A contact force in a linear-plus-cubic potential

(a) A particle on the line has H = −d²/dx² − (1/2)δ(x) + V with V = |x|³/2 + 2|x| (ħ²/2m = 1). Enclose its lowest energy E₀.
(b) As in (a), with H = −d²/dx² − 2δ(x) + V.

Bounds are rounded outwards (lower ones down, upper ones up). Gaps and percentages come from the rounded numbers as printed.

(a) The ground state is even, so work on x > 0. The energy is ∫(ψ′² + Vψ²) − (1/4)ψ(0)². Completing the square with any W gives ∫((ψ′ + Wψ)² + Uψ²), with U = V + W′ − W², plus a boundary term. The boundary term is (W(0) − 1/4)ψ(0)², so W(0) = 1/4 gives E₀ ≥ inf U.

For W = 1/4, U = x³/2 + 2x − 1/16, and
  U + 1/16 = x³/2 + 2x ≥ 0
so E₀ ≥ −1/16 > −0.063.

With W = 1/4 + ax, inf U is largest near a = 1.28. For W = 1/4 + 19x/15, U = x³/2 + 2x + 19/15 − (361x²/225 + 19x/30 + 1/16), and
  U − 6/5 = x³/2 − 361x²/225 + 41x/30 + 1/240 = (1/2)x(x − 361/225)² + 4027x/50625 + 1/240 ≥ 0
so E₀ ≥ 6/5 = 1.2.

With W = 1/4 + ax/(x + 2), inf U is largest near a = 2.96. For W = 1/4 + 3x/(x + 2), U = x³/2 + 2x + 6/(x + 2)² − (13x + 2)²/(16(x + 2)²), and
  (x + 2)²(U − 259/200) = x⁵/2 + 2x⁴ + 4x³ − 1543x²/400 − 43x/100 + 57/100 = (x − 1/2)²(x³/2 + 5x²/2 + 51x/8 + 1123/640) + (441/3200)(x − 41/42)² ≥ 0
so E₀ ≥ 259/200 = 1.295.

With W = 1/4 + ax/(x + 5), inf U is largest near a = 7.20. For W = 1/4 + 36x/(5(x + 5)), U = x³/2 + 2x + 36/(x + 5)² − (149x + 25)²/(400(x + 5)²), and
  (x + 5)²(U − 551/400) = x⁵/2 + 5x⁴ + 29x³/2 − 922x²/25 + 88x/5 = x(x − 4/5)²(x²/2 + 29x/5 + 15131/2200) + (36481/2200)x(x − 852/955)² ≥ 0
so E₀ ≥ 551/400 > 1.377.

Upper bound. In this form of the energy a trial state needs no condition at 0. Take ψ = (1 + 2x)φ with φ = e^(−2x), so that ψ′/φ = −4x. Averaging over the normalized φ², ⟨xⁿ⁺¹⟩/⟨xⁿ⟩ = (n + 1)/4, so ⟨x⟩ = 1/4, ⟨x²⟩ = 1/8, ⟨x³⟩ = 3/32, ⟨x⁴⟩ = 3/32 and ⟨x⁵⟩ = 15/128. Then
  norm = ⟨4x² + 4x + 1⟩ = 1/2 + 1 + 1 = 5/2
  kinetic = ⟨16x²⟩ = 2
  potential = ⟨2x⁵ + 2x⁴ + 17x³/2 + 8x² + 2x⟩ = 15/64 + 3/16 + 51/64 + 1 + 1/2 = 87/32
Also ψ(0)²/∫φ² = 4, so E₀ ≤ (2 + 87/32 − 1)/(5/2) = 119/80 < 1.488.

Take ψ = (1 + 5x/2 + 9x²/2)φ with φ = e^(−3x), so that ψ′/φ = −27x²/2 + 3x/2 − 1/2. Averaging over the normalized φ², ⟨xⁿ⁺¹⟩/⟨xⁿ⟩ = (n + 1)/6, so ⟨x⟩ = 1/6, ⟨x²⟩ = 1/18, ⟨x³⟩ = 1/36, ⟨x⁴⟩ = 1/54, ⟨x⁵⟩ = 5/324, ⟨x⁶⟩ = 5/324 and ⟨x⁷⟩ = 35/1944. Then
  norm = ⟨81x⁴/4 + 45x³/2 + 61x²/4 + 5x + 1⟩ = 3/8 + 5/8 + 61/72 + 5/6 + 1 = 265/72
  kinetic = ⟨729x⁴/4 − 81x³/2 + 63x²/4 − 3x/2 + 1/4⟩ = 27/8 − 9/8 + 7/8 − 1/4 + 1/4 = 25/8
  potential = ⟨81x⁷/8 + 45x⁶/4 + 385x⁵/8 + 95x⁴/2 + 31x³ + 10x² + 2x⟩ = 35/192 + 25/144 + 1925/2592 + 95/108 + 31/36 + 5/9 + 1/3 = 19327/5184
Also ψ(0)²/∫φ² = 6, so E₀ ≤ (25/8 + 19327/5184 − 3/2)/(265/72) = 27751/19080 < 1.455.

So 1.377 ≤ E₀ ≤ 1.455, a gap of 5.2% of the height above the sum of min V and the bare contact level (1.51). Numerically (uncertified) E₀ ≈ 1.4459. On the same scale the lower bounds −0.063, 1.200, 1.295 and 1.377 miss it by 100%, 16%, 10% and 4.6%, and the upper bounds 1.488 and 1.455 by 2.8% and 0.60%.

(b) The energy is ∫(ψ′² + Vψ²) − ψ(0)². The boundary term is (W(0) − 1)ψ(0)², so W(0) = 1 gives E₀ ≥ inf U.

For W = 1, U = x³/2 + 2x − 1, and
  U + 1 = x³/2 + 2x ≥ 0
so E₀ ≥ −1.

With W = 1 + ax/(x + 2), inf U is largest near a = 1.77. For W = 1 + 5x/(3(x + 2)), U = x³/2 + 2x + 10/(3(x + 2)²) − 4(4x + 3)²/(9(x + 2)²), and
  (x + 2)²(U + 1/4) = x⁵/2 + 2x⁴ + 4x³ + 41x²/36 − 5x/3 + 1/3 = (x − 1/3)²(x³/2 + 5x²/4 + 3x + 3) + 13x⁴/12 + 16x³/9 ≥ 0
so E₀ ≥ −1/4 = −0.25.

With W = 1 + ax/(x + 5), inf U is largest near a = 4.28. For W = 1 + 13x/(3(x + 5)), U = x³/2 + 2x + 65/(3(x + 5)²) − (16x + 15)²/(9(x + 5)²), and
  (x + 5)²(U + 7/40) = x⁵/2 + 5x⁴ + 29x³/2 − 2977x²/360 − 19x/12 + 25/24 = x(x − 1/3)²(x²/2 + 16x/3 + 18) + (1849/600)(x − 25/43)² + 38x²/675 ≥ 0
so E₀ ≥ −7/40 = −0.175.

Upper bound. Take ψ = (1 + 7x/4)φ with φ = e^(−5x/2), so that ψ′/φ = −35x/8 − 3/4. Averaging over the normalized φ², ⟨xⁿ⁺¹⟩/⟨xⁿ⟩ = (n + 1)/5, so ⟨x⟩ = 1/5, ⟨x²⟩ = 2/25, ⟨x³⟩ = 6/125, ⟨x⁴⟩ = 24/625 and ⟨x⁵⟩ = 24/625. Then
  norm = ⟨49x²/16 + 7x/2 + 1⟩ = 49/200 + 7/10 + 1 = 389/200
  kinetic = ⟨1225x²/64 + 105x/16 + 9/16⟩ = 49/32 + 21/16 + 9/16 = 109/32
  potential = ⟨49x⁵/32 + 7x⁴/4 + 53x³/8 + 7x² + 2x⟩ = 147/2500 + 42/625 + 159/500 + 14/25 + 2/5 = 351/250
Also ψ(0)²/∫φ² = 5, so E₀ ≤ (109/32 + 351/250 − 5)/(389/200) = −759/7780 < −0.097.

So −0.175 ≤ E₀ ≤ −0.097, a gap of 8.8% of the height above the sum of min V and the bare contact level (0.887). Numerically (uncertified) E₀ ≈ −0.1134. On the same scale the lower bounds −1.000, −0.250 and −0.175 miss it by 100%, 15% and 6.9%, and the upper by 1.8%.